The magnetization curve of a spin-½ Heisenberg strip with four sites, two triangles and two pentagons per cell

Each cell n ∈ ℤ has spins aₙ, bₙ, cₙ and dₙ of length ½ (ħ = 1), and

H = H₀ − h Sᶻ_total, with H₀ = Σₙ [aₙ·bₙ + aₙ·cₙ + aₙ·dₙ + bₙ·cₙ + bₙ·aₙ₊₁ + cₙ·aₙ₊₁ + dₙ·bₙ₊₁].

Bound M, the ground state's Sᶻ per cell, for h ≥ 0.

Bounds on energies, M and h are rounded outwards (lower ones down, upper ones up). Widths come from the printed bounds.

Let e(h) be the ground-state energy per cell. At h = 2.4, the translates of

K = 0.75 a₁·b₁ + 0.25 a₂·b₂ + a₁·c₁ + a₁·d₁ + b₁·c₁ + b₁·a₂ + c₁·a₂ + d₁·b₂ − 1.25 aᶻ₁ − 1.15 aᶻ₂ − 1.75 bᶻ₁ − 0.65 bᶻ₂ − 2.4 cᶻ₁ − 2.4 dᶻ₁

add up to H. The lowest sectors of K begin at −3.519 for total Sᶻ = 0 (20 states), −3.747 for 1 (15), −3.685 for 2 (6) and −3.05 for 3 (1). So e(2.4) ≥ −3.747.

Below, L ≤ e comes in the same way from clusters of up to ten spins, with the best added operator that cancels between translates. These are separate certificates, which are not printed, and L(2.4) = −3.6812 improves on the bound from K. A matrix-product state with ⟨H₀⟩ ≤ ε and magnetization m (both rounded safely) gives e ≤ U = ε − hm, rounded up. Reversing all spins shows that M ≥ 0 for h > 0. A ground state at h is a trial state at h′, so (h′ − h)M ≤ U(h) − L(h′), and the best h′ on each side gives the last column. A cluster certificate proves M = 2 for h > 3.452.

h | ε | m | U | L | proved M
0 | −1.8584 | 0 | −1.8584 | −1.91101 | within ±0.31
0.3 | −1.7641 | 0.3333 | −1.864 | −1.95 | 0 to 0.59
0.6 | −1.6744 | 0.5 | −1.9744 | −2.05 | 0.10 to 0.81
0.9 | −1.2724 | 1 | −2.1724 | −2.215 | 0.40 to 1.01
1.2 | −1.2724 | 1 | −2.4724 | −2.486 | 0.85 to 1.01
1.5 | −1.2724 | 1 | −2.7724 | −2.7825 | 0.954 to 1.010
1.8 | −1.2724 | 1 | −3.0724 | −3.0811 | 0.977 to 1.015
2.1 | −1.2724 | 1 | −3.3724 | −3.3803 | 0.984 to 1.030
2.4 | −1.2724 | 1 | −3.6724 | −3.6812 | 0.98 to 1.23
2.7 | −0.5361 | 1.2869 | −4.0107 | −4.041 | 1.09 to 1.45
3 | −0.0526 | 1.4568 | −4.423 | −4.444 | 1.27 to 1.62
3.3 | 0.5714 | 1.6541 | −4.8871 | −4.907 | 1.47 to 1.88
3.6 | 1.75 | 2 | −5.45 | −5.45 | 2

The trial energy −1.2724 − h exceeds L(0.9) by at most 0.0426 and L(2.4) by at most 0.0088, so 1 − 0.0426/(h − 0.9) ≤ M ≤ 1 + 0.0088/(2.4 − h) in between. For 1.275 ≤ h ≤ 2.025, this keeps M within 0.88 to 1.03, where 1 is 1/2 of saturation. The trial state at h = 0.9 has, averaged over n, ⟨aᶻₙ⟩ = −0.300, ⟨bᶻₙ⟩ = 0.409, ⟨cᶻₙ⟩ = 0.445, ⟨dᶻₙ⟩ = 0.445, ⟨aₙ·bₙ⟩ = −0.336, ⟨aₙ·cₙ⟩ = −0.308, ⟨aₙ·dₙ⟩ = −0.380, ⟨bₙ·cₙ⟩ = 0.246, ⟨bₙ·aₙ₊₁⟩ = −0.358, ⟨cₙ·aₙ₊₁⟩ = −0.303 and ⟨dₙ·bₙ₊₁⟩ = 0.166.

At h = 1.8, the rows 1.2 and 2.4 give (−2.486 + 3.0724)/0.6 ≤ M ≤ (−3.0724 + 3.6812)/0.6. That interval depends on the cluster (a run of sites in the order a₁, b₁, c₁, d₁, a₂, …) as follows. The row a₁…b₂ beats the −3.747 of K on the same cluster, because K has only simple weights and no other added operator.

best of up to three clusters of each length, by the sum of both L | L(1.2) | L(2.4) | M(1.8) | width, as a part of saturation | time
a₁…b₂ | −2.719 | −3.734 | 0.58 to 1.11 | 27% | 0.2 s
a₁…c₂ | −2.679 | −3.721 | 0.65 to 1.09 | 22% | 0.3 s
a₁…d₂ | −2.513 | −3.704 | 0.93 to 1.06 | 6.5% | 0.6 s
b₁…b₃ | −2.492 | −3.685 | 0.967 to 1.021 | 2.7% | 2 s
first table (up to 10 spins) | −2.486 | −3.6812 | 0.977 to 1.015 | 1.9% | 9 s

The rounded table can't prove an exactly flat plateau, but it limits how wide one can be. A state of magnetization M has ⟨H₀⟩ ≥ L + hM for every row of the first table. To be a ground state it must lie at or below every trial energy, which is possible only between the fields listed here for chosen values of M.

M | ⟨H₀⟩ ≥ | lowest h | highest h
0 | −1.91101 | 0 | (−1.7641 + 1.91101)/0.3333 ≤ 0.45
1 | −1.2803 | (−1.2803 + 1.6744)/(1 − 0.5) ≥ 0.78 | (−0.5361 + 1.2803)/(1.2869 − 1) ≤ 2.60